Rydberg blockade on a line of 24, at detuning Δ = −1

24 atoms are numbered along a line, and atoms up to three places apart are blockaded. No such pair may be doubly excited. In units of half the Rabi frequency, H = −Σ σˣᵢ − Δk on the allowed configurations, where k counts excited atoms and Δ = −1. Bound the lowest energy E₀.

Bounds, including those on Hψ/ψ, ⟨k⟩ and the cliques' levels, are rounded outwards (lower ones down, upper ones up). Widths come from the printed bounds.

Keeping the blockade only inside the cliques {1,2,3,4}, {5,6,7,8}, {9,10,11,12}, {13,14,15,16}, {17,18,19,20}, {21,22,23,24} enlarges the space, which can only lower the energy. Each clique is then a superatom whose drive grows as √size, with lowest level −(−1 + √(1 + 4×4))/2 > −1.562, so E₀ ≥ −6×1.562 = −9.372.

Off-diagonal elements are ≤ 0, so E₀ ≥ min Hψ/ψ for any ψ > 0 (Barta). The N(k) configurations with k excitations leave at most F(k) atoms free to be excited. Take ψ = 0.39ᵏ. Then Hψ/ψ (last column) is lowest for an excited set that leaves the most free:
k | N | such a set | its free atoms | F | −k/0.39 + k − 0.39F ≥
0 | 1 | {} | {1…24} | 24 | −9.36
1 | 24 | {1} | {5…24} | 20 | −9.37
2 | 210 | {1,5} | {9…24} | 16 | −9.37
3 | 816 | {1,5,9} | {13…24} | 12 | −9.38
4 | 1365 | {1,5,9,13} | {17…24} | 8 | −9.38
5 | 792 | {1,5,9,13,17} | {21,22,23,24} | 4 | −9.39
6 | 84 | {1,5,9,13,17,21} | {} | 0 | −9.39
So this ψ gives E₀ ≥ −9.39. From above, ψ = 0.35ᵏ weights the rows by N×0.1225ᵏ ≈ 1, 2.94, 3.15, 1.50, 0.307, 0.0218, 0.000284. The unrounded weights give ⟨k⟩ ≥ 1.6907, so E₀ ≤ −(−1 + 2/0.35)⟨k⟩ ≤ −7.97.

Now let ψ be any function of k. Barta gives E₀ ≥ −9.37 if every ratio r(k) = ψ(k+1)/ψ(k) has F(k)r(k) ≤ 9.37 + k − k/r(k−1). Rounding each down:
  r(0) = 9.37/24 → 0.3904
  r(1) = (9.37 + 1 − 1/0.3904)/20 → 0.3904
  r(2) = (9.37 + 2 − 2/0.3904)/16 → 0.3904
  r(3) = (9.37 + 3 − 3/0.3904)/12 → 0.3904
  r(4) = (9.37 + 4 − 4/0.3904)/8 → 0.3905
  r(5) = (9.37 + 5 − 5/0.3905)/4 → 0.3914
and finally 9.37 + 6 − 6/0.3914 ≈ 0.040 ≥ 0. This is a tridiagonal eigenproblem with squared off-diagonals (k+1)F(k) = 24, 40, 48, 48, 40, 24. Rayleigh's upper bound replaces F(k) by its mean (k+1)N(k+1)/N(k), giving 24, 2²×210/24 ≈ 35.0, 3²×816/210 ≈ 35.0, 4²×1365/816 ≈ 26.8, 5²×792/1365 ≈ 14.5, 6²×84/792 ≈ 3.82.

Barta's and Rayleigh's bounds, each optimized separately, with parameters counted after symmetry and widths relative to the 8.0274 that driving provably gains:
  ψ(k), from the two tridiagonal eigenvalues (6 parameters): [−9.3694, −7.9764], 17%
  a factor per excited atom (12 parameters): [−9.3694, −8.0108], 17%
  × a function of k (17 parameters): [−8.8124, −8.0139], 9.9%
  × a factor per free atom (28 parameters, 0.3 s): [−8.0790, −8.0270], 0.65%
  × pair factors at distance 2 in the blockade graph (46 parameters, 0.8 s): [−8.0514, −8.0271], 0.30%
  eigenvector (all 3292 configurations): [−8.0275, −8.0274]

Eigenvectors also give E₀ ≥ −7.6155 at Δ = −1.25 and −8.4716 at −0.75. By concavity in Δ, the ground state's ⟨k⟩ lies between 4(8.0274 − 7.6155) = 1.6476 and 4(8.4716 − 8.0274) = 1.7768.